Eight s and d bosons between the U(5) and O(6) limits: the lowest L = 4 level

In the interacting boson model of a nucleus, eight bosons occupy one s and five d states. With n_d the number of d bosons, d̃_m = (−1)^m d_(−m) and T_k = [d† × d̃] coupled to rank k,
H = 40 n_d − Q·Q − n_d², Q = d†s + s†d̃,
in units of the quadrupole strength. Bound E, the lowest energy with angular momentum L = 4.

After allowing for any numerical error, bounds are rounded outwards (lower ones down, upper ones up), and gaps come from the printed numbers. In the pair matrices, diagonal elements are rounded down, and the others away from zero.

Q is a generator of O(6), and Q·Q = σ(σ + 4) − τ(τ + 3) in the labels of O(6) and O(5). So at L = 4, H = f − σ(σ + 4), with f = 40 n_d − n_d² + τ(τ + 3), and E is at least the sum of the parts' minima. This L allows τ = 2, 3, 4, 5, 6, … with n_d = τ, τ + 2, …, and f is least at n_d = 2, τ = 2. With σ ≤ 8, E ≥ 86 − 96 ≥ −10.00. The two parts both conserve τ, and together are tridiagonal in n_d, since σ(σ + 4) = 8·12 − P†P with P = d̃·d̃ − s². At τ = 2 the diagonal is (20, 88, 164, 248) and the off-diagonal −(√540, √528, √156), with no eigenvalue below 12.49. Next, τ = 3 has none below 47.19, τ = 4 none below 84.06 and τ = 5 none below 122.80, nor do the remaining τ. So E ≥ 12.49, which is sharp up to rounding, as these matrices are all of H.

H is also a sum over 28 pairs, once one-body terms are shared among 7 partners. On the pair states (s², d²) of spin 0, (sd, d²) of spin 2 and d² of spin 4, the pair Hamiltonian, rounded so that its lowest eigenvalues can only fall, is [−1.4286, −4.4722; −4.4722, 8.8571], [2.7142, 0; 0, 8.8571] and 8.8571, with lowest eigenvalues ≥ −3.1012, 2.7142 and 8.8571. So E ≥ 28·(−3.1012) ≥ −86.84. Fixing ⟨L·L⟩ = 20 gives −41.42. That optimum is no state, since its unrounded moments give ⟨|d†s − s†d̃|²⟩ ≈ −6.4 and ⟨T₃·T₃⟩ ≈ −0.37.

Squares of one-body operators can't be negative, so they can be subtracted from H first, as can any multiple of L·L − 20, which vanishes in this sector. The best choice, rounded, is O₁†·O₁ + 1.01 (L·L − 20), with O₁ = −0.4 d†s + 1.7 s†d̃. The pair matrices become [−0.9358, −1.4311; −1.4311, 19.1414], [−1.0072, 0; 0, 13.0814] and −1.0586, with lowest eigenvalues ≥ −1.0373, −1.0072 and −1.0586. So E ≥ 28·(−1.0586) ≥ −29.65. Unrounded, the bound is −29.04. Reoptimized, it falls to −41.05 without the squares of rank 2, while any other one kind can be left out to these digits.

The lowest L = 4 states of the three symmetry limits, and diagonalization (75 states), give upper bounds. The relaxations' moments are uncertified.
source | bound on E | ⟨n_d⟩ | ⟨n_d²⟩ | ⟨Q·Q⟩
U(5) vibrator | ≤ 20.01 | 2.00 | 4.00 | 56.00
O(6) γ-soft rotor | ≤ 45.42 | 3.67 | 15.25 | 86.00
SU(3) rotor | ≤ 107.14 | 5.20 | 28.82 | 72.04
diagonalization | ≤ 12.50 | 2.20 | 5.20 | 70.18
with squares (30 ms) | ≥ −29.04 | 0.80 | 5.31 | 55.64
pairs and L·L (30 ms) | ≥ −41.42 | 1.12 | 9.00 | 77.41
So 12.49 ≤ E ≤ 12.50, with the lower bound from the tridiagonal matrices. Relative to the quadrupole energy 70.18, the gaps are 32% for the separate Casimirs, 77% for pairs with ⟨L·L⟩ fixed and 59% with squares. Those last two fix only the mean of L·L, and mixing 5/68 of the true L = 16 level into the L = 0 one meets that at the energy (5/68)·248.00 + (63/68)·(−48.93) ≈ −27.10, which no positivity condition could exclude.

Two lower bounds and the upper bound, for even L up to 8:
L | tridiagonal | with squares | E ≤
0 | −48.94 | −49.04 | −48.93
2 | −19.70 | −43.12 | −19.69
4 | 12.49 | −29.04 | 12.50
6 | 47.19 | −6.90 | 47.20
8 | 84.06 | 23.58 | 84.07
E(2) − E(0) lies between 29.23 and 29.25, and the ratio [E(4) − E(0)]/[E(2) − E(0)] between 2.10 and 2.11, which excludes a harmonic vibrator's 2 and a rigid rotor's 10/3.